Orientation of trifluorostibine in 20 kV/cm and 300 GW/cm²

Treat trifluorostibine (SMILES [F][Sb]([F])[F]) as a rigid symmetric top with B = 4.46 GHz. A static field of 20 kV/cm acts on its dipole of 3.89 D, and a nonresonant laser of 300 GW/cm², polarized along that field, acts on its polarizability anisotropy of −0.52 Å³ (B3LYP/def2-TZVPPD). The coupling is 0.5034 GHz per D·kV/cm and 0.3163 GHz per Å³·GW/cm². In units of B, rounded, with constants dropped and nuclear spin ignored,

H = J² − 8.78 cos θ + 11.1 cos²θ,

where θ is the angle between axis and field. The angular momentum J has projection M = 0 on the field and K = 1 on the axis. Bound the lowest energy E in this sector, and its ⟨cos θ⟩. All claims are about this model, not about experiment.

Bounds, including derived ones and the tabulated min U and max U, are rounded outwards (lower ones down, upper ones up). Slacks come from the printed numbers.

Put c = cos θ and write the state's θ dependence as (1 − c²)^(1/2)f(c). Then H takes f to −(1 − c²)f″ + 4cf′ + (2 − 8.78c + 11.1c²)f. Dropping the derivatives gives E ≥ 0.26, from c = 0.395. The field-free state f = 1 has ⟨c⟩ = 0 and ⟨c²⟩ = 0.2, so E ≤ 4.220.

For f = exp(∫W dc) the local energy is

U = 2 − 8.78c + 11.1c² + 4cW − (1 − c²)(W′ + W²),

and Barta's inequalities put E between its least and greatest values on [−1, 1]. The least is concave in W, so finding a good polynomial W is a convex problem.

W = 0.6 gives U = 1.64 − 6.38c + 11.46c², with minimum 0.75 at c = 0.28.

W = 1.191 − 1.652c gives U ≈ 2.23352 − 0.08094c + 1.52938c² − 3.93506c³ + 2.7291c⁴, with minima 2.2324 at c = 0.03 and 2.2317 at c = 0.69.

W = 1.223 − 1.747c + 0.13c² gives U ≈ 2.25127 + 0.12516c + 0.49074c² − 3.03894c³ + 3.35309c⁴ − 0.45422c⁵ + 0.0169c⁶, with minima 2.2460 at c = −0.07 and 2.2463 at c = 0.58.

In the table, Ritz's upper bound uses a polynomial f of one degree more than W. Degree 25 gives E ≤ 2.30258569, which is 1.92 below the field-free state's energy. Slack is the distance from min U up to that bound, relative to 1.92. The moments are those of the dual optimum, an uncertified distribution on the lowest points of U.

degree of W | min U | slack | max U | Ritz | ⟨c⟩ | ⟨c²⟩ | time
0 | 0.7 | 83% | 20 | 2.380 | 0.278 | 0.077 | 30 ms
1 | 2.231 | 3.7% | 10.6 | 2.369 | 0.323 | 0.211 | 50 ms
2 | 2.246 | 2.9% | 9.5 | 2.30347 | 0.319 | 0.206 | 60 ms
3 | 2.2951 | 0.39% | 6.7 | 2.30300 | 0.324 | 0.214 | 90 ms
5 | 2.3013 | 0.067% | 4.7 | 2.30258630 | 0.324 | 0.214 | 100 ms
7 | 2.30234 | 0.013% | 3.5 | 2.30258569 | 0.324 | 0.214 | 200 ms
10 | 2.302565 | 0.0011% | 2.61 | 2.30258569 | 0.324 | 0.214 | 400 ms

The state of degree 25 has ⟨c⟩ = 0.324 and ⟨c²⟩ = 0.214. Altogether 2.302565 ≤ E ≤ 2.30258569, or about 10.27 GHz for trifluorostibine. Ritz's bound is at least as close as Barta's in every row. The constant W = 8.78/4 would make U flat, and the bound exact, if the cos²θ coupling were W² ≈ 4.82 in place of −11.1.

E is concave in the coupling x = 8.78 of cos θ, with slope −⟨cos θ⟩. Lower bounds on either side (each from its own W), with the Ritz bound at x (rounded up), therefore enclose the slope. W of degree 0 gives E ≥ 1.9 at x = −1.22 and E ≥ −3.3 at 18.78, so (1.9 − 2.4)/10 ≤ ⟨cos θ⟩ ≤ (2.4 + 3.3)/10, or −0.05 ≤ ⟨cos θ⟩ ≤ 0.57. W of degree 1 gives E ≥ 3.05 at x = 5.78 and E ≥ 1.12 at 11.78, so (3.05 − 2.31)/3 ≤ ⟨cos θ⟩ ≤ (2.31 − 1.12)/3, or 0.24 ≤ ⟨cos θ⟩ ≤ 0.40. W of degree 10 gives E ≥ 2.312258 at x = 8.75 and E ≥ 2.292845 at 8.81, so (2.312258 − 2.302586)/0.03 ≤ ⟨cos θ⟩ ≤ (2.302586 − 2.292845)/0.03, or 0.3224 ≤ ⟨cos θ⟩ ≤ 0.3247. The mean dipole of trifluorostibine along the field is between 1.2541 and 1.2631 D.

Gaps and ratios use the printed bounds unless stated. Intermediate decimals and uncertified values are each rounded from full precision. The final lower bound is the table's at degree 10.